BN¹¹⁺ at a bond length of 0.5, lowest π state: a moment bootstrap for the energy, and which identities to add

An electron moves around two fixed nuclei on the z axis: A, of charge 7, at z = −0.25, and B, of charge 5, at z = 0.25. Its distances are a from A and b from B. E is the lowest level with angular momentum 1 about the z axis. In atomic units, without the constant Coulomb energy between A and B,
  H = −∇²/2 + V, with V = −7/a − 5/b.
A large variational calculation gives E ≈ −14.03384 (computed), and the continuum for this symmetry starts at 0. The task is to prove a lower bound without a basis set.

Use the prolate spheroidal coordinates λ = 2(a + b) and μ = 2(a − b), and let p = λ² − μ², so that λ ≥ 1, −1 ≤ μ ≤ 1 and V = 8μ/p − 48λ/p. The lowest state is unique and has no nodes beyond those that its symmetry forces, so it is χ times a function of λ and μ, where χ = x + iy. As ∇²χ = 0, ∇²(χf) = χΔf, where Δf = ∇²f + 2∇χ·∇f/χ. Then
  |∇λ|² = 16(λ² − 1)/p, |∇μ|² = 16(1 − μ²)/p, ∇λ·∇μ = 0, Δλ = 64λ/p, Δμ = −64μ/p.

Let ψ be the lowest state, ⟨X⟩ the mean of X with weight |ψ|², and g = ∇ ln(ψ/χ). For any function f, ⟨f(H − E)⟩ = 0, which after integrating by parts reads
  ⟨f|g|²/2 + f(V − E) − Δf/4⟩ = 0.
For any vector field Y, integrating by parts gives
  ⟨Y·g + div Y/2⟩ = 0,
where div includes the weight |χ|², so that div(h∇v) = ∇h·∇v + hΔv. Here Y and ∇f must stay bounded near the charges, have no jumps, and grow at most like a power, so that no boundary term is left. The bootstrap keeps a few of these identities, forgets that they come from a wave function, and allows any probability distribution of the configuration and of g that satisfies them. The bound is the lowest energy of any allowed distribution. An identity that this distribution already satisfies can't improve it alone. One that it violates may not either, if other distributions tie with it. To prove a bound, add the identities with multipliers, so that f and Y become sums. Completing the square in g gives
  ⟨f(V − E) − Δf/4 + div Y/2 − |Y|²/(2f)⟩ ≤ 0, provided that f ≥ 0.
So if the function in these brackets is nowhere negative with E₀ in place of E, then (E − E₀)⟨f⟩ ≥ 0, and E ≥ E₀. “Proved” means that this was verified rigorously for all configurations by Bernstein subdivision. Proved bounds are rounded down, and the gaps and their percentages come from the bounds and E as printed. Limits are for ε → 0⁺, and a vanishing probability can still add to a mean that is large there. The distributions are rounded, so they meet even the kept identities only to within about 3% of their terms.

Each round scans a list of 28 simple identities for single additions, taking each f with its matching Y. It also looks for groups, by adding all the identities up to some degree and, if they gain, dropping the least useful in turn. It sets aside additions that gain too little, are numerically doubtful, or would bring more than 6 new identities or 17 in all. Of the rest it keeps the one with the largest estimate of ln(old gap/new gap)/(n + 1), even if another has a better bound. Here n is the number of identities added, and the gap is to the computed E. Any other additions shown are picked afterwards, and only if their bounds are worse and don't nearly tie. The tests on the distributions also come afterwards, and play no part in the choice.

Start with (1) and (2):
  (1) f = 1: ⟨|g|²⟩/2 + 8⟨μ/p⟩ − 48⟨λ/p⟩ − E = 0.
  (2) Y = ∇λ: ⟨∇λ·g⟩ + 32⟨λ/p⟩ = 0.
With f = 1 and Y = 1.75∇λ, E ≥ −24.5 is proved, which leaves a gap of 10 to the computed E.
The allowed distribution with the lowest energy is about this one (computed), which no wave function has:
  probability 1 at λ = 1/ε + 1, μ = 0 (far away, in the midplane), with g = −1.75∇λ
  probability 1.7ε at λ = 1, μ = ε − 1 (at A), with g = −1.75∇λ

Round 1. Some of the candidate identities, tested on this distribution with E = −24.5:
  (3) Y = λ∇μ: ⟨λ∇μ·g⟩ − 32⟨λμ/p⟩ = 0.
    Here the left side is 0 + 27.2 ≈ 27.2.
  (4) f = μ²: ⟨μ²|g|²⟩/2 − 8⟨1/p⟩ + 40⟨μ²/p⟩ − 48⟨λμ²/p⟩ + 8⟨μ³/p⟩ − E⟨μ²⟩ = 0.
    Here the left side is 0 − 6.8 + 34.0 − 40.8 − 6.8 + 0 ≈ −20.4.
  (5) Y = μ²∇λ: ⟨μ²∇λ·g⟩ + 32⟨λμ²/p⟩ = 0.
    Here the left side is 0 + 27.2 ≈ 27.2.
  (6) Y = μ∇μ: ⟨μ∇μ·g⟩ + 8⟨1/p⟩ − 40⟨μ²/p⟩ = 0.
    Here the left side is 0 + 6.8 − 34.0 ≈ −27.2.
  (7) Y = ∇μ: ⟨∇μ·g⟩ − 32⟨μ/p⟩ = 0.
    Here the left side is 0 + 27.2 ≈ 27.2.
Adding identities to those kept so far would give (computed):
  (3): E ≥ −20.0
  (4) and (5): E ≥ −15.3
  (6): E ≥ −15.1
  (7): E ≥ −18.0
Keep (6). With f = 1 and Y = 1.3∇λ − 0.6μ∇μ, E ≥ −15.13 is proved, which leaves a gap of 1.1.
The allowed distribution with the lowest energy is about this one (computed), which no wave function has:
  probability 1 at λ = 2.03, μ = −0.5 (0.38 from A), with g = −1.3∇λ − 0.3∇μ

Round 2. Some of the candidate identities, tested on this distribution with E = −15.13:
  (7) as above.
    Here the left side is −0.93 + 4.13 ≈ 3.20.
  (5) as above.
    Here the left side is −4.19 + 4.20 ≈ 0.01.
  (8) Y = μ∇λ: ⟨μ∇λ·g⟩ + 32⟨λμ/p⟩ = 0.
    Here the left side is 8.38 − 8.39 ≈ −0.01.
Adding identities to those kept so far would give (computed):
  (7): E ≥ −14.31
  (5): no gain (meaning under about 1% of what is left to gain)
  (8): no gain
Keep (7). With f = 1 and Y = 1.24∇λ + (0.28 − 0.362μ)∇μ, E ≥ −14.32 is proved, which leaves a gap of 0.29.
The allowed distribution with the lowest energy is about this one (computed), which no wave function has:
  probability 0.88 at λ = 2.09, μ = −0.34 (0.44 from A), with g = −1.24∇λ − 0.403∇μ
  probability 0.12 at λ = 2.1, μ = 1 (on the axis, 0.28 from B), with g = −1.24∇λ + 0.082∇μ

Round 3. Some of the candidate identities, tested on this distribution with E = −14.32:
  (8) as above.
    Here the left side is 2.32 − 2.34 ≈ −0.02.
  (9) Y = μ²∇μ: ⟨μ²∇μ·g⟩ + 16⟨μ/p⟩ − 48⟨μ³/p⟩ = 0.
    Here the left side is −0.14 − 0.56 − 1.30 ≈ −2.00.
  (10) f = μ: ⟨μ|g|²⟩/2 + 16⟨μ/p⟩ − 48⟨λμ/p⟩ + 8⟨μ²/p⟩ − E⟨μ⟩ = 0.
    Here the left side is −1.52 − 0.56 + 3.51 + 0.47 − 2.57 ≈ −0.67.
Adding identities to those kept so far would give (computed):
  (8): no gain
  (9): E ≥ −14.265
  (8) and (10): E ≥ −14.272
Keep (9). With f = 1 and Y = 1.24∇λ + (0.28 − 0.35μ − 0.04μ²)∇μ, E ≥ −14.28 is proved, which leaves a gap of 0.25.
The allowed distribution with the lowest energy is about this one (computed), which no wave function has:
  probability 0.54 at λ = 2.09, μ = −0.54 (0.39 from A), with g = −1.24∇λ − 0.457∇μ
  probability 0.46 at λ = 2.09, μ = 0.39 (0.43 from B), with g = −1.24∇λ − 0.14∇μ

Round 4. Some of the candidate identities, tested on this distribution with E = −14.28:
  (11) f = λμ: ⟨λμ|g|²⟩/2 + 8⟨λμ²/p⟩ − 48⟨λ²μ/p⟩ − E⟨λμ⟩ = 0.
    Here the left side is −2.67 + 0.92 + 6.08 − 3.35 ≈ 0.98.
  (12) Y = λμ∇λ: ⟨λμ∇λ·g⟩ + 40⟨λ²μ/p⟩ − 8⟨μ/p⟩ = 0.
    Here the left side is 4.05 − 5.06 + 0.23 ≈ −0.78.
  (8) as above.
    Here the left side is 1.94 − 1.94 ≈ 0.00.
  (13) f = λ²: ⟨λ²|g|²⟩/2 + 8⟨1/p⟩ − 40⟨λ²/p⟩ − 48⟨λ³/p⟩ + 8⟨λ²μ/p⟩ − E⟨λ²⟩ = 0.
    Here the left side is 44 + 2 − 42 − 106 − 1 + 62 ≈ −41.
  (4) as above.
    Here the left side is 2.34 − 1.93 + 2.21 − 5.54 − 0.12 + 3.25 ≈ 0.21.
  (5) as above.
    Here the left side is −3.69 + 3.69 ≈ 0.00.
  (3) as above.
    Here the left side is −1.87 + 1.94 ≈ 0.07.
  (14) Y = λ∇λ: ⟨λ∇λ·g⟩ + 40⟨λ²/p⟩ − 8⟨1/p⟩ = 0.
    Here the left side is −33.7 + 42.2 − 1.9 ≈ 6.6.
Adding identities to those kept so far would give (computed):
  (11) and (12): no gain
  (8): no gain
  (4) and (5): E ≥ −14.258
  (3): no gain
  (13) and (14): E ≥ −14.085
Keep (13) and (14). Leaving one of them out would give, for example (computed):
  (13) alone: no gain
With f = 1 + 0.006λ² and Y = (1.1328 + 0.068λ)∇λ + (0.288 − 0.356μ − 0.03μ²)∇μ, E ≥ −14.086 is proved, which leaves a gap of 0.052.
The allowed distribution with the lowest energy is about this one (computed), which no wave function has:
  probability 0.46 at λ = 1.8, μ = −0.35 (0.36 from A), with g = −1.23∇λ − 0.401∇μ
  probability 0.3 at λ = 3.7, μ = −0.9 (0.70 from A), with g = −1.28∇λ − 0.54∇μ
  probability 0.24 at λ = 1.73, μ = 0.49 (0.31 from B), with g = −1.23∇λ − 0.1∇μ

Round 5. Some of the candidate identities, tested on this distribution with E = −14.086:
  (5) as above.
    Here the left side is −6.52 + 4.43 ≈ −2.09.
  (11) as above.
    Here the left side is −13.8 + 1.1 + 15.7 − 15.3 ≈ −12.3.
  (12) as above.
    Here the left side is 21.4 − 13.1 + 0.2 ≈ 8.5.
  (8) as above.
    Here the left side is 6.05 − 3.09 ≈ 2.96.
  (15) f = λ: ⟨λ|g|²⟩/2 − 16⟨λ/p⟩ − 48⟨λ²/p⟩ + 8⟨λμ/p⟩ − E⟨λ⟩ = 0.
    Here the left side is 25.5 − 8.0 − 50.8 − 0.8 + 33.1 ≈ −1.0.
Adding identities to those kept so far would give (computed):
  (5): E ≥ −14.074
  (11) and (12): E ≥ −14.076
  (8): E ≥ −14.076
  (15): E ≥ −14.070
Keep (15). With f = 1 − 0.036λ + 0.007λ² and Y = (1.1089 + 0.03λ)∇λ + (0.2687 − 0.334μ − 0.038μ²)∇μ, E ≥ −14.071 is proved, which leaves a gap of 0.037.
The allowed distribution with the lowest energy is about this one (computed), which no wave function has:
  probability 0.331 at λ = 3.4, μ = −0.54 (0.72 from A), with g = −1.26∇λ − 0.457∇μ
  probability 0.31 at λ = 1.75, μ = 0.39 (0.34 from B), with g = −1.21∇λ − 0.14∇μ
  probability 0.27 at λ = 1.66, μ = −0.54 (0.28 from A), with g = −1.21∇λ − 0.456∇μ
  probability 0.089 at λ = 3.3, μ = 0.4 (0.73 from B), with g = −1.26∇λ − 0.13∇μ

Round 6. Some of the candidate identities, tested on this distribution with E = −14.071:
  (4) as above.
    Here the left side is 2.41 − 2.03 + 2.32 − 5.51 − 0.12 + 3.33 ≈ 0.40.
  (5) as above.
    Here the left side is −3.82 + 3.68 ≈ −0.14.
  (16) Y = λ²∇λ: ⟨λ²∇λ·g⟩ + 48⟨λ³/p⟩ − 16⟨λ/p⟩ = 0.
    Here the left side is −114 + 121 − 8 ≈ −1.
  (17) f = λ³: ⟨λ³|g|²⟩/2 + 24⟨λ/p⟩ − 72⟨λ³/p⟩ − 48⟨λ⁴/p⟩ + 8⟨λ³μ/p⟩ − E⟨λ³⟩ = 0.
    Here the left side is 218 + 12 − 182 − 324 − 4 + 269 ≈ −11.
  (18) Y = λ³∇λ: ⟨λ³∇λ·g⟩ + 56⟨λ⁴/p⟩ − 24⟨λ²/p⟩ = 0.
    Here the left side is −345 + 377 − 25 ≈ 7.
  (3) as above.
    Here the left side is −1.86 + 2.19 ≈ 0.33.
  (11) as above.
    Here the left side is −6.29 + 0.92 + 8.79 − 7.33 ≈ −3.91.
  (12) as above.
    Here the left side is 9.73 − 7.32 + 0.24 ≈ 2.65.
Adding identities to those kept so far would give (computed):
  (4), (5), (16), (17) and (18): E ≥ −14.052
  (3): no gain
  (11) and (12): E ≥ −14.069
Keep (4), (5), (16), (17) and (18). With f = 1 + 0.335λ − 0.1348λ² + 0.0484μ² + 0.01736λ³ and Y = (1.23347 + 0.3988λ − 0.164λ² + 0.06μ² + 0.023λ³)∇λ + (0.3558 − 0.391μ − 0.027μ²)∇μ, E ≥ −14.0528 is proved, which leaves a gap of 0.019.
One more round was tried, but did not end in a better proved bound.

With 13 identities, the gap is 0.18% of the first one, and 0.14% of the binding energy.